Sturm sequences for a biaxial spin 7 in a field

A spin 7 has H = D(Sᶻ)² + bSᶻ + g[(S⁺)² + (S⁻)²]/2, in the sector of odd Sᶻ. Enclose the two lowest levels E₀ and E₁ for
  (a) D = −1, b = 2, g = 3
  (b) D = −1, b = 1, g = 1
  (c) D = 1, b = −6, g = 3
  (d) D = −2, b = −1, g = 2

Bounds are rounded outwards (lower ones down, upper ones up), and square roots are rounded up. Percentages come from the rounded numbers as printed, and are rounded up.

(a) In the states with Sᶻ = 2k − 7, for k = 0 to 7, H is tridiagonal, and the squared element from k to k + 1 is cₖ = g²(k + 1)(2k + 1)(7 − k)(13 − 2k). The diagonal is d = (−63, −35, −15, −3, 1, −3, −15, −35), and c = (819, 3564, 6075, 7056, 6075, 3564, 819). With √c ≤ (28.7, 59.7, 78, 84, 78, 59.7, 28.7), Gershgorin gives E₀ ≥ −165. Gaussian elimination writes H − E as a sum of squares, weighted by the pivots q₀ = d₀ − E and qₖ₊₁ = dₖ₊₁ − E − cₖ/qₖ. By Sylvester's law of inertia, as many are negative as there are levels below E. They are exact fractions, shown rounded:
E | pivots (rounded) | levels below E
−145 | 82.00, 100.01, 94.36, 77.62, 55.10, 31.74, 17.72, 63.78 | 0
−144 | 81.00, 98.89, 92.96, 75.65, 51.73, 23.56, −22.29, 145.74 | 1
−103 | 40.00, 47.53, 13.01, −367.02, 123.22, 50.70, 17.70, 21.74 | 1
−102 | 39.00, 46.00, 9.52, −539.01, 116.09, 46.67, 10.63, −10.01 | 2
So −145 < E₀ < −144 and −103 < E₁ < −102. E₁ − E₀ is 42 to within 2.4%.

(b) The diagonal is d = (−56, −30, −12, −2, 0, −6, −20, −42), and c = (91, 396, 675, 784, 675, 396, 91). With √c ≤ (9.6, 19.9, 26, 28, 26, 19.9, 9.6), Gershgorin gives E₀ ≥ −65.6.
E | pivots (rounded) | levels below E
−60.9 | 4.90, 12.33, 16.78, 18.67, 18.91, 19.21, 20.29, 14.41 | 0
−60.8 | 4.80, 11.84, 15.36, 14.85, 8.01, −29.48, 54.23, 17.12 | 1
−51.9 | −4.10, 44.10, 30.92, 28.07, 23.97, 17.74, 9.58, 0.40 | 1
−51.8 | −4.20, 43.47, 30.69, 27.81, 23.60, 17.20, 8.78, −0.56 | 2
So −60.9 < E₀ < −60.8 and −51.9 < E₁ < −51.8. E₁ − E₀ is 9 to within 1.2%.

(c) The diagonal is d = (91, 55, 27, 7, −5, −9, −5, 7), and c = (819, 3564, 6075, 7056, 6075, 3564, 819). With √c ≤ (28.7, 59.7, 78, 84, 78, 59.7, 28.7), Gershgorin gives E₀ ≥ −167.
E | pivots (rounded) | levels below E
−137 | 228.00, 188.41, 145.08, 102.13, 62.91, 31.43, 18.62, 100.01 | 0
−136 | 227.00, 187.39, 143.98, 100.81, 61.00, 27.42, 1.01, −667.06 | 1
−74 | 165.00, 124.04, 72.27, −3.06, 2371.98, 62.44, 11.92, 12.29 | 1
−73 | 164.00, 123.01, 71.03, −5.53, 1343.43, 59.48, 8.08, −21.38 | 2
So −137 < E₀ < −136 and −74 < E₁ < −73. E₁ − E₀ is 63 to within 1.6%.

(d) The diagonal is d = (−91, −45, −15, −1, −3, −21, −55, −105), and c = (364, 1584, 2700, 3136, 2700, 1584, 364). With √c ≤ (19.1, 39.8, 52, 56, 52, 39.8, 19.1), Gershgorin gives E₀ ≥ −124.1.
E | pivots (rounded) | levels below E
−115.9 | 24.90, 56.28, 72.76, 77.79, 72.59, 57.70, 33.45, 0.02 | 0
−115.8 | 24.80, 56.12, 72.58, 77.60, 72.39, 57.50, 33.25, −0.15 | 1
−105.4 | 14.40, 35.12, 45.30, 44.80, 32.40, 1.06, −1446.96, 0.65 | 1
−105.3 | 14.30, 34.85, 44.84, 44.09, 31.17, −2.32, 733.18, −0.20 | 2
So −115.9 < E₀ < −115.8 and −105.4 < E₁ < −105.3. E₁ − E₀ is 10.5 to within 1.0%.